Ground-state conditions on ⟨X⟩ for the transverse-field Ising ferromagnet on the plaquette square lattice, J = (−1, −0.8), h = 3

Spins 1/2 with Pauli matrices X, Y, Z sit on the infinite plaquette square lattice. Its 2D cell has four sites (A1 to A4), and A2(0,−1) is A2 shifted by (0,−1) cells. Each cell's eight bonds form two symmetry classes:
class 1, J₁ = −1: A1–A2, A1–A4, A2–A3, A3–A4 (making squares)
class 2, J₂ = −0.8: A1–A2(0,−1), A1–A4(−1,0), A2–A3(−1,0), A3–A4(0,1) (making squares)
H = Σ J ZᵢZⱼ − h Σ Xᵢ counts each bond once, with h = 3. Bound x, the mean of ⟨X⟩ over the sites, from both sides, for every periodic state that has the least energy per site, e.

Bounds and ranges are rounded outwards (lower ends down, upper ends up). Widths and percentages come from the printed numbers.

Let z₁, z₂ be the means of ⟨ZZ⟩ over each class and x that of ⟨X⟩ over the sites. Then e = −z₁ − 0.8 z₂ − 3x. A ground state is stationary, ⟨[H, O]⟩ = 0 for any local O. It is also stable, ⟨P†[H, P]⟩ ≥ 0, as no local operator P can lower its energy (Bratteli–Kishimoto–Robinson). Both conditions are linear in the state, so they survive averaging over symmetries.

Call A1 site 0 and its neighbours A2, A4, A2(0,−1), A4(−1,0) sites 1 to 4. Then
  [H, Z₀]/2i = 3Y₀
  [H, Y₀]/2i = −3Z₀ + X₀Z₁ + X₀Z₂ + 0.8 X₀Z₃ + 0.8 X₀Z₄
For P = aZ₀ + ibY₀, stability reads a²(3x) + 2ab(3) + b²(3x + 2z₁ + 1.6 z₂) ≥ 0 for all real a and b. So x > 0 and, since |⟨ZZ⟩| ≤ 1, the determinant gives 3x² + 3.6 x ≥ 3. That alone proves x ≥ 0.566.
Stationarity of Y₀Z₁, with equivalent strings merged, is
  x + 3⟨Y₀Y₁⟩ − 3z₁ + ⟨X₀Z₁Z₂⟩ + 0.8 ⟨X₀Z₁Z₃⟩ + 0.8 ⟨X₀Z₁Z₄⟩ = 0.

Any state bounds e from above. These repeat a unit along the given cell vectors, perhaps with commuting or disjoint gates on top, so that interval arithmetic can evaluate them on the infinite lattice.
optimized unit | repeated by | e ≤
four unentangled spins | (1,0) (0,1) | −3.05 + 10⁻⁶
four spins with 8 commuting gates exp(−iθSᶻSᶻ), one a bond, in local axes | (1,0) (0,1) | −3.1298
one 16-site cluster | (2,0) (0,2) | −3.1190
one 16-site cluster joined by three 4-site gates | (2,0) (1,−2) | −3.1447

The matrix ⟨P†Q⟩ over any list of operators is positive semidefinite in every state. A ground state averaged over symmetries keeps its energy, so entries can be equated under translations and 8 point operations, and many vanish or coincide by spin symmetries and time reversal. Optimizing over the remaining entries, or moments, is a semidefinite program, whose dual certificate is verified in interval arithmetic. The list is centred on A1, with 1 included, and reach is the sum of an operator's sites' distances from the centre, in bonds. This positivity uses X, Y, Z to reach 3 (75); H's own bond strings to reach 3 (16); other Pauli strings on bonds to reach 1 (32); products of spins two steps apart to reach 2 (126). Stability uses X, Y, Z to reach 2 (39); bond strings to reach 1 (36). The equations come from those short products O of two listed operators whose commutator needs no new moment. Each row minimizes and maximizes x, and also e where no trial energy is assumed.
row | constraints | moments | equations | x | width, of the possible 2 | e | seconds for x
1 | positivity, and e at most the unentangled state's | 1223 | 0 | 0.673 to 0.999 | 16% | ≥ −3.1588 | 3
2 | positivity, and e at most the best trial state's | 1223 | 0 | 0.838 to 0.964 | 6.3% | ≥ −3.1588 | 4
3 | positivity and stationarity, with no trial state | 1223 | 31 | −0.946 to 0.946 | 95% | −3.1585 to 3.1585 | 2
4 | row 3, and stability for P on one site | 1223 | 31 | 0.790 to 0.946 | 7.8% | −3.1585 to −3.0094 | 3
5 | row 3, and stability for sums of one-site operators | 1241 | 40 | 0.840 to 0.946 | 5.3% | −3.1585 to −3.1074 | 4
6 | row 5, with bond strings in those sums | 1433 | 100 | 0.894 to 0.945 | 2.6% | −3.1585 to −3.1437 | 6
7 | row 6 without stationarity | 1433 | 0 | 0.884 to 0.948 | 3.2% | −3.1588 to −3.1424 | 6
8 | row 6, and e at most the best trial state's | 1433 | 100 | 0.894 to 0.945 | 2.6% | ≥ −3.1585 | 8
9 | row 8 with longer lists | 3342 | 182 | 0.910 to 0.943 | 1.7% | ≥ −3.1573 | 53

Row 9 takes other Pauli strings on bonds to reach 3 (128); three-spin products to reach 2 (162) for positivity. The trial energy alone (row 2) leaves a window of 0.126, stability and stationarity alone (row 6) leave 0.051, and together (row 8) they leave 0.051. With no wavefunction at all, the conditions prove e ≤ −3.1437, which beats the unentangled state but not the best one.

The rows' certificates aren't printed. Row 9 gives the best lower bound on e, and a trial state the best upper one. So −3.1573 ≤ e ≤ −3.1447, which is 0.0947 to 0.1073 below the unentangled state's −3.05. Quantum Monte Carlo on 1024 sites at temperature 1/10 gives an uncertified −3.1534 ± 0.0007.
The result is 0.910 ≤ x ≤ 0.943, from row 9. The unentangled state has 0.833, which is ruled out, and the best trial state has 0.946, which is ruled out. Row 8 also bounds other symmetry-averaged means:
mean | proved range
z₁ | 0.191 to 0.273
z₂ | 0.154 to 0.246
ZZ on A1–A3 (2 steps apart) | 0.087 to 0.196
ZZ on A1–A3(−1,0) (2 steps apart) | 0.070 to 0.186
ZZ on A1–A2(1,0) (3 steps apart) | 0.010 to 0.163
ZZ on A1–A2(1,−1) (3 steps apart) | 0.000 to 0.163

At other fields, row 6 needs no trial state to give:
h | x | e | width of e's range, relative to its lower end
1 | 0.281 to 0.738 | −1.9405 to −1.2856 | 34%
2 | 0.586 to 0.878 | −2.3818 to −2.2044 | 7.4%
4 | 0.967 to 0.971 | −4.1088 to −4.1071 | 0.041%
5 | 0.981 to 0.983 | −5.0849 to −5.0844 | 0.0098%
7 | 0.991 to 0.992 | −7.0596 to −7.0594 | 0.0028%